Is there a complete gap above band 2 of a base-centred orthorhombic lattice with space group Cmcm?

An atom in the infinite continuum has H = −∇² + V with

V = −2.5 cos x cos y + 2.5 sin 2y sin z.

The coordinates are the phases bᵢ·r of the conventional cell's reciprocal basis, so ∇² = ∂x² + 0.75∂y² + 1.25∂z², with energies in units of ħ²b₁²/2m. Reciprocal vectors G = (h, j, l) have integer entries with h + j even, and |G|² = h² + 0.75j² + 1.25l². Bound Δ = min E₃(k) − max E₂(k), over the whole Brillouin zone of the primitive cell.

Bounds are rounded outwards (lower ones down, upper ones up), and squared distances are rounded up. Percentages and bounds on Δ come from the printed numbers, unless marked “before rounding” or “by slope”.

Term by term V ≥ −(2.5×1 + 2.5×1) = −5, and subdividing the cell proves V ≥ v = −4.41. Treated as separate oscillators (uncertified), the wells give Δ ≈ 2.0.

well at (in units of π) | per primitive cell | V | curvatures κ | quanta √(2κ) | lowest level
(0, 0.20, 3/2) | 2 | −4.40 | 2.01, 2.98, 8.67 | 2.00, 2.44, 4.16 | −0.10

Symmetry and time reversal leave 1/8 of the zone, a polyhedron with corners Γ = (0, 0, 0), (0, 0, 1/2), (0, 1, 0), (7/8, 0, 0), (1/8, 1, 0), (0, 1, 1/2), (7/8, 0, 1/2) and (1/8, 1, 1/2), where |k|² ≤ 69/64. Plane waves up to a cutoff give upper bounds. On the rest H(k) ≥ d(G) = (|G| − |k|max)² − 4.41. If every d exceeds 1.1, subtracting Σ V|G⟩⟨G|V/(d − 1.1) over them (Schur) gives a lower matrix, whose levels below 1.1 are lower bounds at every k. Where a coarse search puts the edges, the two matrices give:

G² up to | waves | least d | E₂ at Γ | E₃ at (1/2, 1/2, 1/4)
5.25 | 29 | (√6.75 − 1.04)² − 4.41 ≈ −2.0 | ≤ −0.174, no lower bound | ≤ 0.545, no lower bound
9.75 | 73 | (√11 − 1.04)² − 4.41 ≈ 0.8 | ≤ −0.341, no lower bound | ≤ 0.385, no lower bound
16 | 139 | (√17 − 1.04)² − 4.41 ≈ 5.1 | [−0.3754, −0.3688] | [0.357, 0.372]
24.75 | 269 | (√25.75 − 1.04)² − 4.41 ≈ 11.9 | [−0.37084, −0.37065] | [0.36657, 0.36670]

With 269 waves, the symmetry points and corners (not all listed) show that Δ ≤ 0.379 + 0.371 = 0.75:

k | levels for V = 0 | lower bands, roughly | E₂ | E₃
Γ | 0, 5/4 (×2) | −1.13 | [−0.371, −0.370] | [0.378, 0.379]
(0, 0, 1/2) | 5/16 (×2), 33/16 (×8) | −0.87 | [−0.869, −0.868] | [0.951, 0.952]
(1/2, 1/2, 0) | 7/16 (×2), 27/16 (×4) | −1.05 | [−0.412, −0.410] | [0.422, 0.423]
(0, 1, 0) | 3/4 (×2), 1 (×2) | −0.99 | [−0.462, −0.460] | [0.428, 0.429]
(1/2, 1/2, 1/2) | 3/4 (×4) | −0.81 | [−0.810, −0.809] | [0.519, 0.520]

In between, use that H(k) − |k|² is affine in k. Cut the domain into six cells and freeze the two lowest states of each centre. Their top Ritz value is at least E₂ and convex in k, so the corners prove E₂ ≤ 0.224:

corners | top Ritz value there
Γ, (0, 0, 1/2), (0, 1, 1/2), (1/8, 1, 1/2) | 0.011, −0.638, −0.493, −0.484
Γ, (0, 0, 1/2), (7/8, 0, 1/2), (1/8, 1, 1/2) | −0.038, −0.736, −0.342, −0.288
Γ, (0, 1, 0), (0, 1, 1/2), (1/8, 1, 1/2) | 0.205, −0.221, −0.579, −0.570
Γ, (0, 1, 0), (1/8, 1, 0), (1/8, 1, 1/2) | 0.210, −0.343, −0.340, −0.410
Γ, (7/8, 0, 0), (1/8, 1, 0), (1/8, 1, 1/2) | −0.002, 0.224, −0.131, −0.254
Γ, (7/8, 0, 0), (7/8, 0, 1/2), (1/8, 1, 1/2) | 0.040, −0.005, −0.496, −0.099

For E₃, cut the domain afresh, and in each cell add to the lower matrix a large multiple of the projector on the centre's two lowest states. That has rank two, so the least eigenvalue μ is still at most E₃. For any point c, μ − |k − c|² is concave in k, so its least value at the corners bounds the whole cell. With rounded entries this gives E₃ ≥ −0.179:

corners | μ there | c | squared distance to c | least difference
Γ, (0, 0, 1/2), (0, 1, 1/2), (1/8, 1, 1/2) | 0.156, 0.947, 0.512, 0.482 | (0.04, 0.35, 0.17) | 0.130, 0.230, 0.455, 0.461 | 0.021
Γ, (0, 0, 1/2), (7/8, 0, 1/2), (1/8, 1, 1/2) | 0.148, 0.883, 0.297, 0.423 | (0.32, 0.24, 0.29) | 0.251, 0.201, 0.407, 0.527 | −0.110
Γ, (0, 1, 0), (0, 1, 1/2), (1/8, 1, 1/2) | 0.243, 0.392, 0.545, 0.502 | (0.04, 0.4, 0.17) | 0.158, 0.308, 0.408, 0.414 | 0.084
Γ, (0, 1, 0), (1/8, 1, 0), (1/8, 1, 1/2) | 0.332, 0.422, 0.415, 0.393 | (0.06, 0.47, 0.24) | 0.242, 0.287, 0.287, 0.300 | 0.090
Γ, (7/8, 0, 0), (1/8, 1, 0), (1/8, 1, 1/2) | 0.320, 0.110, 0.378, 0.377 | (0.56, 0.41, 0.21) | 0.495, 0.281, 0.506, 0.556 | −0.179
Γ, (7/8, 0, 0), (7/8, 0, 1/2), (1/8, 1, 1/2) | 0.217, 0.232, 0.422, 0.380 | (0.43, 0.38, 0.19) | 0.339, 0.352, 0.427, 0.502 | −0.122

Conversely, E₂ ≥ −0.37084 at Γ and E₃ ≤ 0.35879 at (1/2, 1/2, 3/16), found by the bisection below, so Δ ≤ 0.72963. The slack is the distance to that, as a share of its size. Now bisect the worst cell repeatedly, each half keeping its parent's bound if that is better. Here the corner values and distances aren't rounded. For comparison, the last column uses only that √(E + 4.41) has slope at most 1 in k, with at least as many cells.

cells | max E₂ ≤ | min E₃ ≥ | Δ ≥ | slack | time | Δ ≥, by slope
6 + 6 | 0.224 | −0.174 | −0.398 | 155% | 0.4 s | −5.568
8 + 8 | 0.205 | −0.105 | −0.310 | 142% | 0.6 s | −4.836
40 + 40 | −0.171 | 0.212 | 0.383 | 48% | 3.5 s | −2.367
200 + 200 | −0.350 | 0.355 | 0.705 | 3.4% | 16 s | −0.988
800 + 800 | −0.37033 | 0.35866 | 0.72899 | 0.088% | 64 s | −0.245

So 0.72899 ≤ Δ ≤ 0.72963, and the gap is complete. Before rounding, the cutoff's uncertainty in the two levels behind the upper bound makes up 47% of this interval. Discarding the cells whose bounds rule them out puts the minimum within 0.31 of (1/2, 1/2, 3/16), up to symmetry. The symmetry points and corners alone overestimate Δ by at least 0.378 + 0.37 − 0.7297 = 0.0183. The oscillator estimate is about 2.7 times the gap.

The same proof at other depths gives:

V scaled by | max E₂ | min E₃ | Δ
0.25 | [1.149, 1.175] | [0.727, 0.736] | [−0.448, −0.413]
0.5 | [0.758, 0.782] | [0.676, 0.683] | [−0.106, −0.075]
0.75 | [0.234, 0.253] | [0.557, 0.563] | [0.304, 0.329]
1 | [−0.37084, −0.37033] | [0.35866, 0.35879] | [0.72899, 0.72963]

The gap opens between 0.5 and 0.75 times this depth.